Confining the equilibrium size of ¹A₁ in two electrons on four charges 3/4 (pair of crossed bonds 3R/2 apart)

Two electrons move in the continuum around fixed point charges: the bonds X(1)–X(2) and X(3)–X(4) have length R and are perpendicular to each other and to the line between their midpoints, which are 3R/2 apart. In atomic units Ĥ = h₁ + h₂ + 1/r₁₂ + C/R, with h = −∇²/2 − (3/4)/r_X(1) − (3/4)/r_X(2) − (3/4)/r_X(3) − (3/4)/r_X(4). Here C/R is the centres' exact repulsion, so C is 2·(9/16)/1 + 4·(9/16)/1.658 ≈ 2.482. The point group is D2d, with X(1) at (0.35, −0.35, −0.75)R, X(2) at (−0.35, 0.35, −0.75)R, X(3) at (0.35, 0.35, 0.75)R and X(4) at (−0.35, −0.35, 0.75)R. E(R) is the lowest level in ¹A₁ (totally symmetric). Where is its minimum, with the shape held fixed?

Bounds are rounded outwards (lower ones down, upper ones up), C is rounded down in the bound for small R, and each chord's constant term comes from its rounded slope. Gaps and percentages come from the printed numbers, and the gaps are rounded up.

At each size, h is replaced by certified lower bounds on its levels, and 1/r₁₂ by the smaller (Q r₁₂ Q)⁻¹ on a set Q of orbital pairs. That is Bazley's lower bound on E, and it also gives a ρ below the next level. A normalized ψ of K correlated Gaussians gives the upper bound λ, with residual r = (Ĥ − λ)ψ. For a shift c that makes Ĥ + c positive, (Ĥ − E)(Ĥ − ρ)/(Ĥ + c) ≥ 0. This weighted form of Temple's inequality puts E within the gap μ(ρ + c)/(ρ − λ) of λ, for a certified μ ≥ ⟨r|(Ĥ + c)⁻¹|r⟩, rounded up far enough to cover the rounding of λ. An uncertified scan with a small basis locates the well and guides the choice of sizes. At R = 1.58, where ρ = −0.292 and c = 2.61:

K | λ | weighted gap
8 | −0.8714 | 0.00329·2.318/0.5794 ≤ 0.0132
16 | −0.87267 | 0.000553·2.318/0.58067 ≤ 0.00221
32 | −0.872864 | 7.84×10⁻⁵·2.318/0.580864 ≤ 0.000313
64 | −0.8728921 | 7.42×10⁻⁶·2.318/0.5808921 ≤ 0.0000297
128 | −0.87289430 | 1.04×10⁻⁶·2.318/0.58089430 ≤ 0.00000416

The well's lowest upper bound is U = −0.87289430, at R = 1.58. Other sizes, each with its own c, can do with fewer Gaussians where they lie well above that:

R | Bazley | ρ | K | λ | weighted gap | best lower bound L | seconds
0.6 | −0.1464 | 1.101 | 8 | −0.1048 | 0.00312·5.165/1.2058 ≤ 0.0134 | −0.1182 | 6.9
1.2 | −0.8560 | −0.056 | 16 | −0.83598 | 0.000582·2.976/0.77998 ≤ 0.00223 | −0.83821 | 8.3
1.48 | −0.8856 | −0.262 | 64 | −0.8712500 | 6.57×10⁻⁶·2.422/0.6092500 ≤ 0.0000262 | −0.8712762 | 23
1.552 | −0.8859 | −0.281 | 128 | −0.87280541 | 8.15×10⁻⁷·2.36/0.59180541 ≤ 0.00000326 | −0.87280867 | 80
1.568 | −0.8856 | −0.288 | 128 | −0.87288806 | 9.61×10⁻⁷·2.33/0.58488806 ≤ 0.00000383 | −0.87289189 | 77
1.58 | −0.8856 | −0.292 | 128 | −0.87289430 | 1.04×10⁻⁶·2.318/0.58089430 ≤ 0.00000416 | −0.87289846 | 77
1.584 | −0.8855 | −0.294 | 128 | −0.87288608 | 1.22×10⁻⁶·2.32/0.57888608 ≤ 0.00000489 | −0.87289097 | 67
1.603 | −0.8851 | −0.300 | 128 | −0.87278027 | 1.09×10⁻⁶·2.292/0.57278027 ≤ 0.00000437 | −0.87278464 | 66
1.69 | −0.8821 | −0.318 | 64 | −0.8710404 | 8.16×10⁻⁶·1.984/0.5530404 ≤ 0.0000293 | −0.8710697 | 25
2.05 | −0.8597 | −0.442 | 16 | −0.85036 | 0.000627·1.698/0.40836 ≤ 0.00261 | −0.85297 | 8.7
3.5 | −0.7444 | −0.562 | 8 | −0.7418 | 0.00229·1.439/0.1798 ≤ 0.0184 | −0.7444 | 7.0
7.5 | −0.6139 | −0.548 | 8 | −0.6106 | 0.000580·1.692/0.0626 ≤ 0.0157 | −0.6139 | 6.4
16 | −0.5771 | −0.553 | 8 | −0.57657 | 0.000389·1.862/0.02357 ≤ 0.03074 | −0.5771 | 17

Scaling lengths by R turns R²Ĥ into a kinetic energy plus R times a fixed potential, so R²E is concave and lies above its chords. Between sizes a and b, R²(E − U) is therefore at least its own chord less |U|(R − a)(b − R). Give each size with L > U the reach w = R√((L − U)/|U|), rounded down. By Cauchy–Schwarz, E stays above U between two sizes whose reaches add up to more than the step between them:

R | L − U | w | w + next w, against the step
0.6 | 0.75469430 | 0.557 | 0.796 > 0.6
1.2 | 0.03468430 | 0.239 | 0.3027 > 0.28
1.48 | 0.00161810 | 0.0637 | 0.079 > 0.072
1.552 | 0.00008563 | 0.0153 | 0.0179 > 0.016
1.568 | 0.00000241 | 0.0026 | —
1.58 | −0.00000416 | no reach | —
1.584 | 0.00000333 | 0.00309 | 0.02099 > 0.019
1.603 | 0.00010966 | 0.0179 | 0.0951 > 0.087
1.69 | 0.00182460 | 0.0772 | 0.3862 > 0.36
2.05 | 0.01992430 | 0.309 | 1.649 > 1.45
3.5 | 0.12849430 | 1.34 | 5.42 > 4
7.5 | 0.25899430 | 4.08 | 13.39 > 8.5
16 | 0.29579430 | 9.31 | —

For small R, uniting the centres and dropping the electrons' repulsion (1s², charge 3) gives E ≥ −9 + 2.4818/R, which is at least −0.73 up to R = 0.3. Its reach there is 0.121, and 0.678 > 0.3 joins it to R = 0.6. For large R, the lowest level of h is above −0.3849 at R = 16 and never falls on stretching (Lieb and Simon), so from there on E ≥ −0.7698 > U. Over all R, then, E is lowest between R = 1.568 and 1.584 (±0.51%). The chords there, rounded down to R²E ≥ 2.16468039 − 2.74923045R and 2.17719728 − 2.75715253R, keep E above −0.8729081 and −0.8728985, so that minimum is in [−0.8729081, −0.87289430]. The minimum is between 0.31039430 and 0.3104081 below separated centres with one 1s electron on a charge 3/4 and one 1s electron on another charge 3/4 (−9/32 − 9/32 = −0.5625), a depth known to ±0.0022%. Other ways of breaking up, or of changing shape, may lie lower. Bazley's bounds alone first exceed U at R = 1.2 and 2.05, going outwards.